# Anderson's bound from overlapping clusters, with boundary terms: two C–H σ bonds of glycolonitrile with its C2–H7 bond stretched to 2.60 Å

Glycolonitrile (C₂H₃NO, SMILES OCC#N, with its heavy atoms numbered from the left), with its C2–H7 bond stretched from 1.10 to 2.60 Å. Bond lengths in Å: C2–H6 1.10. We keep 4 electrons in 4 atom-centred combinations of RHF/cc-pVDZ orbitals, and freeze the other 26. They are 1 = sp(C2→H6), 2 = s(H6), 3 = sp(C2→H7), 4 = s(H7). Only the Coulomb integrals (pp|qq) and the larger exchange integrals (pq|pq) are kept, and the mean field of the others is included in h. Off-diagonal elements of h that are smaller than 40 millihartree are dropped.

H = Σ h_pq E_pq + ½ Σ (pq|rs) (E_pq E_rs − δ_qr E_ps), where E_pq = a†_p↑ a_q↑ + a†_p↓ a_q↓. It is defined by these rounded integrals, in units of 5 millihartree, with h_pq = h_qp and (pq|rs) = (qp|rs) = (rs|pq). Any others are zero.
h11 = −374, h22 = −289, h33 = −327, h44 = −222, h12 = −79, h13 = −11, h34 = −14
(11|11) = 166, (11|22) = 100, (11|33) = 115, (11|44) = 42, (22|22) = 159, (22|33) = 70, (22|44) = 34, (33|33) = 120, (33|44) = 49, (44|44) = 115
(13|13) = 12

Proved bounds are rounded outwards, and the gaps between them come from the printed numbers. Means, estimates and other approximate numbers below are rounded one at a time, so a list of them can miss its exact total in the last digit, and one that shows as zero may just be small. The bounds and gains that are used to compare choices come from unrounded coefficients, so a proof with rounded ones can differ from them. Choices that are combined are tuned again together, so their gains do not simply add.

The aim is to bound the lowest energy E of 4 electrons from below. If H is a sum of terms H_c on small clusters, and each has the lowest level e_c, then every H_c − e_c is a sum of squares, and E ≥ Σ e_c. Let z1 = E_11 − 1 be the excess of electrons in orbital 1, S1 its spin, T12 = E_12 + E_21 a hop and P12 = (E_12² + E_21²)/2 a pair hop, and so on.

## A trial state

For an upper bound use a Gutzwiller state ψ. Start from the determinant with these molecular orbitals, given as unnormalized combinations of orbitals 1 to 4:
two electrons in each of (50, 49, 5, −1) and (1, 0, 17, 50)
Expand it in occupations of the original orbitals, and multiply each term by g_p for every doubly occupied p, with g = (0.95, 0.7, 1, 0.15).
Summing exactly over its determinants gives ⟨z⟩ ≈ (0.13, −0.14, −0.03, 0.04) and E ≤ −951.16.

## Making H short-ranged

Choose a few clusters so that every hop and exchange integral lies in one, preferring those whose couplings are strong and share an orbital: A = {1, 2, 3} and B = {1, 3, 4}. We allow at most four clusters of three orbitals, and stop sooner if an extra one would add little in that respect.
In terms of the z, H has the constant −808, the linear terms −40 z1 − 5.5 z2 − 39 z3 − 39.5 z4, and the repulsion ½ Σ J_pq z_p z_q, with J_pq = (pp|qq) − ½ (pq|pq) for p ≠ q and J_pp = (pp|pp). An exchange integral also contributes (pq|pq)(P_pq − 2 S_p·S_q). The repulsion reaches beyond the clusters, so split it into a part that fits inside them and a long-ranged part W(z) that is a sum of squares when the charges add up to zero. The more is kept inside, the less is lost with W. Tuned numerically for clusters that share each term equally, and rounded, the part inside is
1.1 z1² + 26.7 z2² + 9.6 z3² + 76.2 z4² − 34.6 z1 z2 − 23.2 z1 z3 − 21.1 z1 z4 − 33.1 z2 z3 + 17.4 z3 z4
Exact elimination shows that the rest, W, is nonnegative for charges that add up to zero. So W(z − m) ≥ 0 for m = (0.1, −0.1, 0, 0), which is near ⟨z⟩ and has the same sum as z. Dropping that square leaves W(z) − W(z − m), which has at most a constant and terms that are linear in z. Since Σ z = 0, we can also take a tuned chemical potential μ = −36.9 from every linear term and put it in the constant, which matters because the number of electrons in a cluster is not fixed. Then
H ≥ −808.001 − 0.18 z1 + 34.3 z2 + 0.81 z3 + 0.31 z4 + 1.1 z1² + 26.7 z2² + 9.6 z3² + 76.2 z4² − 34.6 z1 z2 − 23.2 z1 z3 − 21.1 z1 z4 − 33.1 z2 z3 + 17.4 z3 z4 − 79 T12 − 11 T13 − 24 S1·S3 + 12 P13 − 14 T34

## Equal shares

Divide each term about equally among the clusters that contain it:
HA = −0.1 z1 + 34.3 z2 + 0.4 z3 + 0.6 z1² + 26.7 z2² + 4.8 z3² − 34.6 z1 z2 − 79 T12 − 11.6 z1 z3 − 5.5 T13 − 12 S1·S3 + 6 P13 − 33.1 z2 z3
HB = −0.08 z1 + 0.41 z3 + 0.31 z4 + 0.5 z1² + 4.8 z3² + 76.2 z4² − 11.6 z1 z3 − 5.5 T13 − 12 S1·S3 + 6 P13 − 21.1 z1 z4 + 17.4 z3 z4 − 14 T34

| cluster | lowest level, rounded down, with its three best numbers of electrons |
| --- | --- |
| A | −132.94 with 2 (singlet); −132.97 with 3 (doublet); −125.61 with 4 (singlet) |
| B | −12.24 with 2 (singlet); −12.2 with 3 (doublet); −12.29 with 4 (singlet) |

So E ≥ −808.001 − 132.97 − 12.29 = −953.261.

## Where the clusters disagree

The bound can be low because we dropped a square, or because the separate ground states of the clusters fail to fit together into one state of all the electrons. To fit, they must at least agree about the orbitals that they share. We compare seven types of operator on those orbitals: charges, squared charges, products of charges, hops, spin couplings, pair hops and hops times charges, by which we mean (z_p + z_q) T_pq. Here are the means in those ground states, for up to three operators of each type, on which they differ most.

| operator | in each cluster | in ψ |
| --- | --- | --- |
| z1 | 0.14 in A, 0.89 in B | 0.13 |
| z3 | 0.00 in A, 0.08 in B | −0.03 |
| z1² | 0.42 in A, 0.89 in B | 0.41 |
| z3² | 0.00 in A, 0.22 in B | 0.14 |
| z1 z3 | 0.00 in A, −0.03 in B | −0.01 |
| T13 | 0.11 in A, 0.63 in B | 0.18 |
| (z1 + z3) T13 | 0.02 in A, 0.58 in B | 0.03 |

Adding x times an operator to one cluster and taking it from another leaves the sum unchanged. To first order it raises the bound by x times the difference of the means, so it should be added where its mean is larger. But that holds only until another level of a cluster becomes its lowest, which can be almost at once, as tuning μ tends to leave two levels nearly tied. So the means are only a guide. Even operators that aren't in H can be moved.

Here is the bound when some types of operator may be moved in the best way, with μ and the split of the repulsion tuned again each time (computed, not proved). With exactly equal shares it is about −953.14, and all the types together would give about −951.83. To find which of them matter, add them one at a time, best first. Stop at four, or once all the rest would gain less than 1 millihartree or 8% of the remaining gap to the upper bound. Besides rounding, two things can make a proof fall short of these bounds: its tuning favours small coefficients, and leaves W a safety margin.

Alone: charges, −952.99; squared charges, −952.57; products of charges, −953.14; hops, −952.81; spin couplings, −952.93; pair hops, −953.14; hops times charges, −953.02. Take the squared charges.

Adding next: charges, −952.21; products of charges, −952.57; hops, −952.54; spin couplings, −952.21; pair hops, −952.56; hops times charges, −952.56. Take the spin couplings.

Adding next: charges, −951.84; products of charges, −952.20; hops, −952.20; pair hops, −952.20; hops times charges, −952.20. Take the charges.

## A second bound

Tuned again for that choice, and rounded, the part inside is
0.4 z1² + 12.2 z2² + 39.1 z3² + 90.8 z4² − 49.9 z1 z2 + 5.6 z1 z3 − 7.3 z1 z4 − 18.1 z2 z3 + 61.5 z3 z4
Exact elimination shows that the new W is also nonnegative for charges that add up to zero. With the same m, and μ = −32.5,
H ≥ −808 − 5.97 z1 + 28.53 z2 − 4.97 z3 − 5.47 z4 + 0.4 z1² + 12.2 z2² + 39.1 z3² + 90.8 z4² − 49.9 z1 z2 + 5.6 z1 z3 − 7.3 z1 z4 − 18.1 z2 z3 + 61.5 z3 z4 − 79 T12 − 11 T13 − 24 S1·S3 + 12 P13 − 14 T34

Letting the squared charges, spin couplings and charges move, and rounding, gives
HA = −6.1 z1 + 28.53 z2 − 3.2 z3 + 0.2 z1² + 12.2 z2² + 0.8 z3² − 49.9 z1 z2 − 79 T12 + 2.8 z1 z3 − 5.5 T13 − 20 S1·S3 + 6 P13 − 18.1 z2 z3
HB = 0.13 z1 − 1.77 z3 − 5.47 z4 + 0.2 z1² + 38.3 z3² + 90.8 z4² + 2.8 z1 z3 − 5.5 T13 − 4 S1·S3 + 6 P13 − 7.3 z1 z4 + 61.5 z3 z4 − 14 T34

| cluster | lowest level, rounded down, with its three best numbers of electrons |
| --- | --- |
| A | −133.1 with 2 (singlet); −133.13 with 3 (doublet); −133.12 with 4 (singlet) |
| B | −10.73 with 2 (singlet); −10.76 with 3 (doublet); −10.77 with 4 (singlet) |

So E ≥ −808 − 133.13 − 10.77 = −951.9.

The lower bound is at most 0.74 below the upper bound. Evaluating each nonnegative part in ψ shows where that slack lies.

| part | slack |
| --- | --- |
| the dropped square W(z − m) | 0.01 |
| cluster A, above its lowest level | 0.44 |
| cluster B, above its lowest level | 0.28 |
| rounding of the total and of the rows above | 0.01 |

## Result

So −951.90 ≤ E ≤ −951.16 is proved for this Hamiltonian. The window is 0.74 wide (about 3.7 millihartree). Diagonalizing in floating point gives E ≈ −951.83, which isn't part of the proof.

# The same method for 6 electrons in 5 orbitals of the molecule C[SiH](N)S with its Si–S bond stretched to 3.85 Å

The molecule CH₇NSSi (SMILES C[SiH](N)S), with its Si–S bond stretched from 2.16 to 3.85 Å. Bond lengths in Å: Si–H8 1.46. We keep 6 electrons in 5 atom-centred combinations of RHF/6-31G orbitals, and freeze the other 44. They are 1 = p(Si→S), 2 = p(S→Si), 3 = sp(Si→H8), 4 = s(H8), 5 = p(N). Only the Coulomb integrals (pp|qq) and the larger exchange integrals (pq|pq) are kept, and the mean field of the others is included in h. Off-diagonal elements of h that are smaller than 30 millihartree are dropped.

H = Σ h_pq E_pq + ½ Σ (pq|rs) (E_pq E_rs − δ_qr E_ps), where E_pq = a†_p↑ a_q↑ + a†_p↓ a_q↓. It is defined by these rounded integrals, in units of 10 millihartree, with h_pq = h_qp and (pq|rs) = (qp|rs) = (rs|pq). Any others are zero.
h11 = −153, h22 = −118, h33 = −168, h44 = −168, h55 = −185, h12 = −6, h13 = −6, h15 = −5, h34 = −31, h35 = 9, h45 = −5
(11|11) = 38, (11|22) = 18, (11|33) = 37, (11|44) = 28, (11|55) = 25, (22|22) = 43, (22|33) = 15, (22|44) = 13, (22|55) = 13, (33|33) = 50, (33|44) = 40, (33|55) = 25, (44|44) = 80, (44|55) = 19, (55|55) = 67
(13|13) = 5

The aim is to bound the lowest energy E of 6 electrons from below.

## A trial state

For an upper bound use a Gutzwiller state ψ. Start from the determinant with these molecular orbitals, given as unnormalized combinations of orbitals 1 to 5:
two electrons in each of (12, 50, 1, −1, 0), (6, 0, 39, 50, −1) and (5, −2, −4, 4, 50)
Expand it in occupations of the original orbitals, and multiply each term by g_p for every doubly occupied p, with g = (0.95, 0.3, 1, 0.65, 0.65).
Summing exactly over its determinants gives ⟨z⟩ ≈ (−0.38, 0.43, −0.01, 0.05, 0.92) and E ≤ −661.96.

## Making H short-ranged

Choose a few clusters so that every hop and exchange integral lies in one, preferring those whose couplings are strong and share an orbital: A = {1, 2, 3}, B = {1, 3, 4}, C = {1, 3, 5} and D = {3, 4, 5}. We allow at most four clusters of three orbitals, and stop sooner if an extra one would add little in that respect.
In terms of the z, H has the constant −561.5, the linear terms −28.5 z1 − 37.5 z2 − 28.5 z3 − 28 z4 − 69.5 z5, and the repulsion ½ Σ J_pq z_p z_q, with J_pq = (pp|qq) − ½ (pq|pq) for p ≠ q and J_pp = (pp|pp). An exchange integral also contributes (pq|pq)(P_pq − 2 S_p·S_q). The repulsion reaches beyond the clusters, so split it into a part that fits inside them and a long-ranged part W(z) that is a sum of squares when the charges add up to zero. Tuned numerically for clusters that share each term equally, and rounded, the part inside is
4.2 z1² + 19.4 z2² + 2.3 z3² + 25.3 z4² + 21.8 z5² + 1.5 z1 z2 − 0.7 z1 z3 + 0.6 z1 z4 − 1.3 z1 z5 − 5.7 z2 z3 + 2.7 z3 z4 − 8 z3 z5 − 6.2 z4 z5
Exact elimination shows that the rest, W, is nonnegative for charges that add up to zero. So W(z − m) ≥ 0 for m = (−0.4, 0.4, 0, 0.1, 0.9), which is near ⟨z⟩ and has the same sum as z. Dropping that square leaves W(z) − W(z − m), which has at most a constant and terms that are linear in z. Since Σ z = 1, we can also take a tuned chemical potential μ = −11.4 from every linear term and put it in the constant, which matters because the number of electrons in a cluster is not fixed. Then
H ≥ −579.492 + 4.07 z1 − 18.02 z2 + 10.53 z3 + 3.26 z4 − 39.84 z5 + 4.2 z1² + 19.4 z2² + 2.3 z3² + 25.3 z4² + 21.8 z5² + 1.5 z1 z2 − 0.7 z1 z3 + 0.6 z1 z4 − 1.3 z1 z5 − 5.7 z2 z3 + 2.7 z3 z4 − 8 z3 z5 − 6.2 z4 z5 − 6 T12 − 6 T13 − 10 S1·S3 + 5 P13 − 5 T15 − 31 T34 + 9 T35 − 5 T45

## Equal shares

Divide each term about equally among the clusters that contain it:
HA = 1.4 z1 − 18.02 z2 + 2.6 z3 + 1.4 z1² + 19.4 z2² + 0.6 z3² + 1.5 z1 z2 − 6 T12 − 0.2 z1 z3 − 2 T13 − 3.3 S1·S3 + 1.7 P13 − 5.7 z2 z3
HB = 1.4 z1 + 2.6 z3 + 1.6 z4 + 1.4 z1² + 0.6 z3² + 12.7 z4² − 0.2 z1 z3 − 2 T13 − 3.3 S1·S3 + 1.7 P13 + 0.6 z1 z4 + 1.4 z3 z4 − 15.5 T34
HC = 1.27 z1 + 2.6 z3 − 19.9 z5 + 1.4 z1² + 0.6 z3² + 10.9 z5² − 0.3 z1 z3 − 2 T13 − 3.4 S1·S3 + 1.6 P13 − 1.3 z1 z5 − 5 T15 − 4 z3 z5 + 4.5 T35
HD = 2.73 z3 + 1.66 z4 − 19.94 z5 + 0.5 z3² + 12.6 z4² + 10.9 z5² + 1.3 z3 z4 − 15.5 T34 − 4 z3 z5 + 4.5 T35 − 6.2 z4 z5 − 5 T45

| cluster | lowest level, rounded down, with its three best numbers of electrons |
| --- | --- |
| A | −9.74 with 2 (singlet); −9.81 with 3 (doublet); −9.87 with 4 (singlet) |
| B | −25.93 with 2 (singlet); −25.87 with 3 (doublet); −23.08 with 4 (singlet) |
| C | −15.91 with 3 (doublet); −15.94 with 4 (singlet); −13.33 with 5 (doublet) |
| D | −26.5 with 3 (doublet); −37.8 with 4 (singlet); −22.6 with 5 (doublet) |

So E ≥ −579.492 − 9.87 − 25.93 − 15.94 − 37.8 = −669.032.

## Where the clusters disagree

The bound can be low because we dropped a square, or because the separate ground states of the clusters fail to fit together into one state of all the electrons. Here are the means in those ground states, for up to three operators of each type, on which they differ most.

| operator | in each cluster | in ψ |
| --- | --- | --- |
| z1 | −0.52 in A, −0.98 in B, −0.08 in C | −0.38 |
| z3 | 0.90 in A, −0.05 in B, 0.36 in C, 0.00 in D | −0.01 |
| z5 | 0.71 in C, 0.91 in D | 0.92 |
| z1² | 0.61 in A, 0.98 in B, 0.47 in C | 0.44 |
| z3² | 0.90 in A, 0.41 in B, 0.52 in C, 0.43 in D | 0.41 |
| z5² | 0.73 in C, 0.91 in D | 0.92 |
| z1 z3 | −0.56 in A, 0.03 in B, −0.35 in C | −0.01 |
| T13 | 0.72 in A, 0.26 in B, 1.65 in C | 0.24 |
| S1·S3 | −0.04 in A, 0.00 in B, −0.28 in C | −0.01 |
| P13 | −0.05 in A, −0.01 in B, 0.30 in C | 0.01 |
| (z1 + z3) T13 | 0.23 in A, −0.17 in B, 0.27 in C | −0.07 |
| T34 | 1.94 in B, 1.87 in D | 1.89 |
| S3·S4 | −0.44 in B, −0.40 in D | −0.42 |
| P34 | 0.40 in B, 0.37 in D | 0.37 |
| (z3 + z4) T34 | −0.02 in B, 0.09 in D | 0.04 |
| z3 z5 | 0.19 in C, −0.05 in D | −0.04 |
| T35 | −0.83 in C, −0.61 in D | −0.47 |
| S3·S5 | −0.08 in C, −0.03 in D | −0.02 |
| (z3 + z5) T35 | −0.49 in C, −0.33 in D | −0.25 |

Here is the bound when some types of operator may be moved in the best way, with μ and the split of the repulsion tuned again each time (computed, not proved). With exactly equal shares it is about −668.82, and all the types together would give about −663.94.

Alone: charges, −665.52; squared charges, −667.71; products of charges, −667.64; hops, −667.39; spin couplings, −668.07; pair hops, −668.58; hops times charges, −667.79. Take the charges.

Adding next: squared charges, −665.40; products of charges, −665.43; hops, −664.77; spin couplings, −665.44; pair hops, −665.48; hops times charges, −665.31. Take the hops.

Adding next: squared charges, −664.45; products of charges, −664.49; spin couplings, −664.60; pair hops, −664.67; hops times charges, −664.66. Take the squared charges.

Adding next: products of charges, −664.39; spin couplings, −664.25; pair hops, −664.33; hops times charges, −664.32. Take the spin couplings.

## A second bound

Tuned again for that choice, and rounded, the part inside is
−0.8 z1² + 20.2 z2² + 8 z3² + 28.2 z4² + 21.7 z5² − 3 z1 z2 − 2.2 z1 z3 − 3.5 z1 z4 − 6.5 z1 z5 − 3.1 z2 z3 + 11.3 z3 z4 − 3.7 z3 z5 − 4.5 z4 z5
Exact elimination shows that the new W is also nonnegative for charges that add up to zero. With the same m, and μ = −12.2,
H ≥ −578.107 + 7.76 z1 − 19.66 z2 + 4.96 z3 + 0.31 z4 − 41.11 z5 − 0.8 z1² + 20.2 z2² + 8 z3² + 28.2 z4² + 21.7 z5² − 3 z1 z2 − 2.2 z1 z3 − 3.5 z1 z4 − 6.5 z1 z5 − 3.1 z2 z3 + 11.3 z3 z4 − 3.7 z3 z5 − 4.5 z4 z5 − 6 T12 − 6 T13 − 10 S1·S3 + 5 P13 − 5 T15 − 31 T34 + 9 T35 − 5 T45

Letting the charges, hops, squared charges and spin couplings move, and rounding, gives
HA = 1.2 z1 − 19.66 z2 + 1.2 z3 − 1.8 z1² + 20.2 z2² + 0.2 z3² − 3 z1 z2 − 6 T12 − 0.7 z1 z3 − 1.3 T13 − 2.1 S1·S3 + 1.7 P13 − 3.1 z2 z3
HB = 1.1 z1 − 11.7 z3 − 14.8 z4 + 0.1 z1² + 5.1 z3² + 14.1 z4² − 0.7 z1 z3 − 5.2 T13 − 7.4 S1·S3 + 1.7 P13 − 3.5 z1 z4 + 5.7 z3 z4 − 17.7 T34
HC = 5.46 z1 + 0.5 z3 − 32.3 z5 + 0.9 z1² + 0.4 z3² + 10.8 z5² − 0.8 z1 z3 + 0.5 T13 − 0.5 S1·S3 + 1.6 P13 − 6.5 z1 z5 − 5 T15 − 1.9 z3 z5 + 4.6 T35 − 0.2 S3·S5
HD = 14.96 z3 + 15.11 z4 − 8.81 z5 + 2.3 z3² + 14.1 z4² + 10.9 z5² + 5.6 z3 z4 − 13.3 T34 − 1.8 z3 z5 + 4.4 T35 + 0.2 S3·S5 − 4.5 z4 z5 − 5 T45

| cluster | lowest level, rounded down, with its three best numbers of electrons |
| --- | --- |
| A | −9.26 with 2 (singlet); −9.3 with 3 (doublet); −9.35 with 4 (singlet) |
| B | −31.02 with 2 (singlet); −31.05 with 3 (doublet); −31.07 with 4 (singlet) |
| C | −23.38 with 2 (singlet); −23.41 with 5 (doublet); −23.44 with 6 (singlet) |
| D | −22.58 with 2 (singlet); −22.58 with 3 (doublet); −22.53 with 4 (singlet) |

So E ≥ −578.107 − 9.35 − 31.07 − 23.44 − 22.58 = −664.547.

The lower bound is at most 2.59 below the upper bound.

| part | slack |
| --- | --- |
| the dropped square W(z − m) | 0.07 |
| cluster A, above its lowest level | 0.39 |
| cluster B, above its lowest level | 1.17 |
| cluster C, above its lowest level | 0.46 |
| cluster D, above its lowest level | 0.48 |
| rounding of the total and of the rows above | 0.02 |

## Result

So, rounding outwards, −664.55 ≤ E ≤ −661.96 is proved for this Hamiltonian. The window is 2.59 wide (about 26 millihartree). Diagonalizing in floating point gives E ≈ −662.12, which isn't part of the proof.

# The same method for 8 electrons in 6 orbitals of dimethyl peroxide with its C1–O2–O3–C4 dihedral at 30°

Dimethyl peroxide (C₂H₆O₂, SMILES COOC, with its heavy atoms numbered from the left), turned about its O2–O3 bond so that the dihedral C1–O2–O3–C4 is 30° (from 113°). Bond lengths in Å: C1–O2 1.40; O2–O3 1.42. We keep 8 electrons in 6 atom-centred combinations of RHF/6-31G orbitals, and freeze the other 26. They are 1 = sp(C1→O2), 2 = sp(O2→C1), 3 = sp(O2→O3), 4 = sp(O3→O2), 5 = p(O2), 6 = p(O3). Only the Coulomb integrals (pp|qq) and the larger exchange integrals (pq|pq) are kept, and the mean field of the others is included in h. Off-diagonal elements of h that are smaller than 40 millihartree are dropped.

H = Σ h_pq E_pq + ½ Σ (pq|rs) (E_pq E_rs − δ_qr E_ps), where E_pq = a†_p↑ a_q↑ + a†_p↓ a_q↓. It is defined by these rounded integrals, in units of 10 millihartree, with h_pq = h_qp and (pq|rs) = (qp|rs) = (rs|pq). Any others are zero.
h11 = −295, h22 = −487, h33 = −472, h44 = −412, h55 = −436, h66 = −370, h12 = −47, h14 = −6, h23 = −14, h24 = −10, h34 = −37, h56 = −8
(11|11) = 75, (11|22) = 52, (11|33) = 41, (11|44) = 27, (11|55) = 41, (11|66) = 24, (22|22) = 106, (22|33) = 83, (22|44) = 39, (22|55) = 79, (22|66) = 33, (33|33) = 94, (33|44) = 48, (33|55) = 76, (33|66) = 39, (44|44) = 93, (44|55) = 39, (44|66) = 76, (55|55) = 79, (55|66) = 33, (66|66) = 79
(23|23) = 8, (25|25) = 8, (35|35) = 5, (46|46) = 5

The aim is to bound the lowest energy E of 8 electrons from below.

## A trial state

For an upper bound use a Gutzwiller state ψ. Start from the determinant with these molecular orbitals, given as unnormalized combinations of orbitals 1 to 6:
two electrons in each of (17, 20, 1, 1, 0, 0), (−2, 0, 15, 20, 0, 0), (0, 0, 0, 0, 1, 0) and (0, 0, 0, 0, 0, 1)
Expand it in occupations of the original orbitals, and multiply each term by g_p for every doubly occupied p, with g = (0.7, 1, 1, 0.55, 0.7, 0.7).
Summing exactly over its determinants gives ⟨z⟩ ≈ (−0.27, 0.27, 0.00, −0.01, 1.00, 1.00) and E ≤ −2043.98.

## Making H short-ranged

Choose a few clusters so that every hop and exchange integral lies in one, preferring those whose couplings are strong and share an orbital: A = {1, 2, 3, 4}, B = {1, 2, 3, 5} and C = {3, 4, 5, 6}. We allow at most three clusters of four orbitals, and stop sooner if an extra one would add little in that respect.
In terms of the z, H has the constant −1755, the linear terms −72.5 z1 − 156 z2 − 144.5 z3 − 139 z4 − 135 z5 − 128 z6, and the repulsion ½ Σ J_pq z_p z_q, with J_pq = (pp|qq) − ½ (pq|pq) for p ≠ q and J_pp = (pp|pp). An exchange integral also contributes (pq|pq)(P_pq − 2 S_p·S_q). The repulsion reaches beyond the clusters, so split it into a part that fits inside them and a long-ranged part W(z) that is a sum of squares when the charges add up to zero. Tuned numerically for clusters that share each term equally, and rounded, the part inside is
25.6 z1² + 25.3 z2² + 4 z3² + 5.9 z4² + 10.1 z5² + 17.9 z6² + 13.4 z1 z2 − 10.7 z1 z3 − 23.8 z1 z4 + z1 z5 + 11.1 z2 z3 − 26.7 z2 z4 + 18.7 z2 z5 − 35 z3 z4 + 7.1 z3 z5 − 6.5 z3 z6 − 26.1 z4 z5 + 24.8 z4 z6 − 3.9 z5 z6
Exact elimination shows that the rest, W, is nonnegative for charges that add up to zero. So W(z − m) ≥ 0 for m = (−0.3, 0.3, 0, 0, 1, 1), which is near ⟨z⟩ and has the same sum as z. Dropping that square leaves W(z) − W(z − m), which has at most a constant and terms that are linear in z. Since Σ z = 2, we can also take a tuned chemical potential μ = −11 from every linear term and put it in the constant, which matters because the number of electrons in a cluster is not fixed. Then
H ≥ −1872.58 + 6.94 z1 − 50.66 z2 − 16.74 z3 − 9.73 z4 − 23.41 z5 − 34.2 z6 + 25.6 z1² + 25.3 z2² + 4 z3² + 5.9 z4² + 10.1 z5² + 17.9 z6² + 13.4 z1 z2 − 10.7 z1 z3 − 23.8 z1 z4 + z1 z5 + 11.1 z2 z3 − 26.7 z2 z4 + 18.7 z2 z5 − 35 z3 z4 + 7.1 z3 z5 − 6.5 z3 z6 − 26.1 z4 z5 + 24.8 z4 z6 − 3.9 z5 z6 − 47 T12 − 6 T14 − 14 T23 − 16 S2·S3 + 8 P23 − 10 T24 − 16 S2·S5 + 8 P25 − 37 T34 − 10 S3·S5 + 5 P35 − 10 S4·S6 + 5 P46 − 8 T56

## Equal shares

Divide each term about equally among the clusters that contain it:
HA = 3.5 z1 − 25.3 z2 − 5.6 z3 − 4.9 z4 + 12.8 z1² + 12.7 z2² + 1.3 z3² + 3 z4² + 6.7 z1 z2 − 23.5 T12 − 5.3 z1 z3 − 23.8 z1 z4 − 6 T14 + 5.5 z2 z3 − 7 T23 − 8 S2·S3 + 4 P23 − 26.7 z2 z4 − 10 T24 − 17.5 z3 z4 − 18.5 T34
HB = 3.44 z1 − 25.36 z2 − 5.6 z3 − 11.7 z5 + 12.8 z1² + 12.6 z2² + 1.3 z3² + 5 z5² + 6.7 z1 z2 − 23.5 T12 − 5.4 z1 z3 + z1 z5 + 5.6 z2 z3 − 7 T23 − 8 S2·S3 + 4 P23 + 18.7 z2 z5 − 16 S2·S5 + 8 P25 + 3.5 z3 z5 − 5 S3·S5 + 2.5 P35
HC = −5.54 z3 − 4.83 z4 − 11.71 z5 − 34.2 z6 + 1.4 z3² + 2.9 z4² + 5.1 z5² + 17.9 z6² − 17.5 z3 z4 − 18.5 T34 + 3.6 z3 z5 − 5 S3·S5 + 2.5 P35 − 6.5 z3 z6 − 26.1 z4 z5 + 24.8 z4 z6 − 10 S4·S6 + 5 P46 − 3.9 z5 z6 − 8 T56

| cluster | lowest level, rounded down, with its three best numbers of electrons |
| --- | --- |
| A | −73.26 with 4 (singlet); −68.77 with 6 (singlet); −73.26 with 7 (doublet) |
| B | −47.88 with 4 (singlet); −47.87 with 5 (doublet); −47.96 with 6 (singlet) |
| C | −54.73 with 5 (doublet); −54.69 with 6 (singlet); −54.62 with 7 (doublet) |

So E ≥ −1872.58 − 73.26 − 47.96 − 54.73 = −2048.53.

## Where the clusters disagree

The bound can be low because we dropped a square, or because the separate ground states of the clusters fail to fit together into one state of all the electrons. Here are the means in those ground states, for up to three operators of each type, on which they differ most.

| operator | in each cluster | in ψ |
| --- | --- | --- |
| z1 | −0.36 in A, 0.05 in B | −0.27 |
| z3 | −0.04 in A, 0.95 in B, 0.32 in C | 0.00 |
| z5 | 0.99 in B, 0.17 in C | 1.00 |
| z3² | 0.37 in A, 0.95 in B, 0.51 in C | 0.36 |
| z4² | 0.36 in A, 0.51 in C | 0.35 |
| z5² | 1.00 in B, 0.17 in C | 1.00 |
| z1 z2 | −0.50 in A, −0.38 in B | −0.46 |
| S1·S2 | −0.36 in A, −0.42 in B | −0.40 |
| P12 | 0.34 in A, 0.38 in B | 0.37 |
| (z1 + z2) T12 | 0.00 in A, 0.05 in B | 0.01 |
| T13 | −0.25 in A, −0.41 in B | −0.14 |
| (z1 + z3) T13 | 0.08 in A, −0.20 in B | 0.04 |
| T23 | −0.03 in A, 0.44 in B | 0.13 |
| S2·S3 | 0.01 in A, −0.01 in B | 0.00 |
| (z2 + z3) T23 | 0.00 in A, 0.27 in B | 0.01 |
| z3 z4 | −0.36 in A, −0.51 in C | −0.35 |
| T34 | 1.90 in A, 1.79 in C | 1.91 |
| S3·S4 | −0.47 in A, −0.37 in C | −0.48 |
| P34 | 0.35 in A, 0.31 in C | 0.35 |
| z3 z5 | 0.94 in B, −0.04 in C | 0.00 |

Here is the bound when some types of operator may be moved in the best way, with μ and the split of the repulsion tuned again each time (computed, not proved). With exactly equal shares it is about −2048.34, and all the types together would give about −2044.77.

Alone: charges, −2046.78; squared charges, −2047.57; products of charges, −2047.81; hops, −2046.48; spin couplings, −2048.10; pair hops, −2047.83; hops times charges, −2048.05. Take the hops.

Adding next: charges, −2045.21; squared charges, −2045.63; products of charges, −2045.61; spin couplings, −2045.87; pair hops, −2046.29; hops times charges, −2046.27. Take the charges.

Adding next: squared charges, −2044.93; products of charges, −2045.03; spin couplings, −2044.98; pair hops, −2045.08; hops times charges, −2045.11. Take the squared charges.

Adding next: products of charges, −2044.84; spin couplings, −2044.85; pair hops, −2044.90; hops times charges, −2044.85. Take the products of charges.

## A second bound

Tuned again for that choice, and rounded, the part inside is
16 z1² + 22.5 z2² + 7.3 z3² + 26.4 z4² + 9 z5² + 37 z6² − 20.2 z1 z3 − 14.6 z1 z4 − 11 z1 z5 + 8.8 z2 z3 − 11.6 z2 z4 + 14 z2 z5 − 11.8 z3 z4 + 3.3 z3 z5 − 3.2 z3 z6 − 11.6 z4 z5 + 50.9 z4 z6
Exact elimination shows that the new W is also nonnegative for charges that add up to zero. With the same m, and μ = 5.4,
H ≥ −1815.6 + 0.8 z1 − 64.7 z2 − 34.8 z3 − 68.5 z4 − 43.7 z5 − 92.7 z6 + 16 z1² + 22.5 z2² + 7.3 z3² + 26.4 z4² + 9 z5² + 37 z6² − 20.2 z1 z3 − 14.6 z1 z4 − 11 z1 z5 + 8.8 z2 z3 − 11.6 z2 z4 + 14 z2 z5 − 11.8 z3 z4 + 3.3 z3 z5 − 3.2 z3 z6 − 11.6 z4 z5 + 50.9 z4 z6 − 47 T12 − 6 T14 − 14 T23 − 16 S2·S3 + 8 P23 − 10 T24 − 16 S2·S5 + 8 P25 − 37 T34 − 10 S3·S5 + 5 P35 − 10 S4·S6 + 5 P46 − 8 T56

Letting the hops, charges, squared charges and products of charges move, and rounding, gives
HA = −9.3 z1 − 30.6 z2 − 33.5 z3 − 29.7 z4 + 7.9 z1² + 11.3 z2² + 6.3 z3² + 25.6 z4² − 23.5 T12 − 13.7 z1 z3 − 1.3 T13 − 14.6 z1 z4 − 6 T14 + 8 z2 z3 − 12.6 T23 − 8 S2·S3 + 4 P23 − 11.6 z2 z4 − 10 T24 − 12.6 z3 z4 − 36.7 T34
HB = 10.1 z1 − 34.1 z2 − 3.5 z3 − 26.2 z5 + 8.1 z1² + 11.2 z2² + 0.4 z3² + 4.5 z5² − 23.5 T12 − 6.5 z1 z3 + 1.3 T13 − 11 z1 z5 + 0.8 z2 z3 − 1.4 T23 − 8 S2·S3 + 4 P23 + 14 z2 z5 − 16 S2·S5 + 8 P25 + 1.6 z3 z5 − 5 S3·S5 + 2.5 P35
HC = 2.2 z3 − 38.8 z4 − 17.5 z5 − 92.7 z6 + 0.6 z3² + 0.8 z4² + 4.5 z5² + 37 z6² + 0.8 z3 z4 − 0.3 T34 + 1.7 z3 z5 − 5 S3·S5 + 2.5 P35 − 3.2 z3 z6 − 11.6 z4 z5 + 50.9 z4 z6 − 10 S4·S6 + 5 P46 − 8 T56

| cluster | lowest level, rounded down, with its three best numbers of electrons |
| --- | --- |
| A | −97.18 with 4 (singlet); −97.22 with 5 (doublet); −97.24 with 6 (singlet) |
| B | −62.88 with 4 (singlet); −62.97 with 5 (doublet); −63.05 with 6 (singlet) |
| C | −69.09 with 4 (triplet); −69.19 with 5 (doublet); −69.14 with 6 (singlet) |

So E ≥ −1815.6 − 97.24 − 63.05 − 69.19 = −2045.08.

The lower bound is at most 1.10 below the upper bound.

| part | slack |
| --- | --- |
| the dropped square W(z − m) | 0.00 |
| cluster A, above its lowest level | 0.52 |
| cluster B, above its lowest level | 0.44 |
| cluster C, above its lowest level | 0.13 |
| rounding of the total and of the rows above | 0.01 |

## Result

So −2045.08 ≤ E ≤ −2043.98 is proved for this Hamiltonian. The window is 1.10 wide (about 11 millihartree). Diagonalizing in floating point gives E ≈ −2044.75, which isn't part of the proof.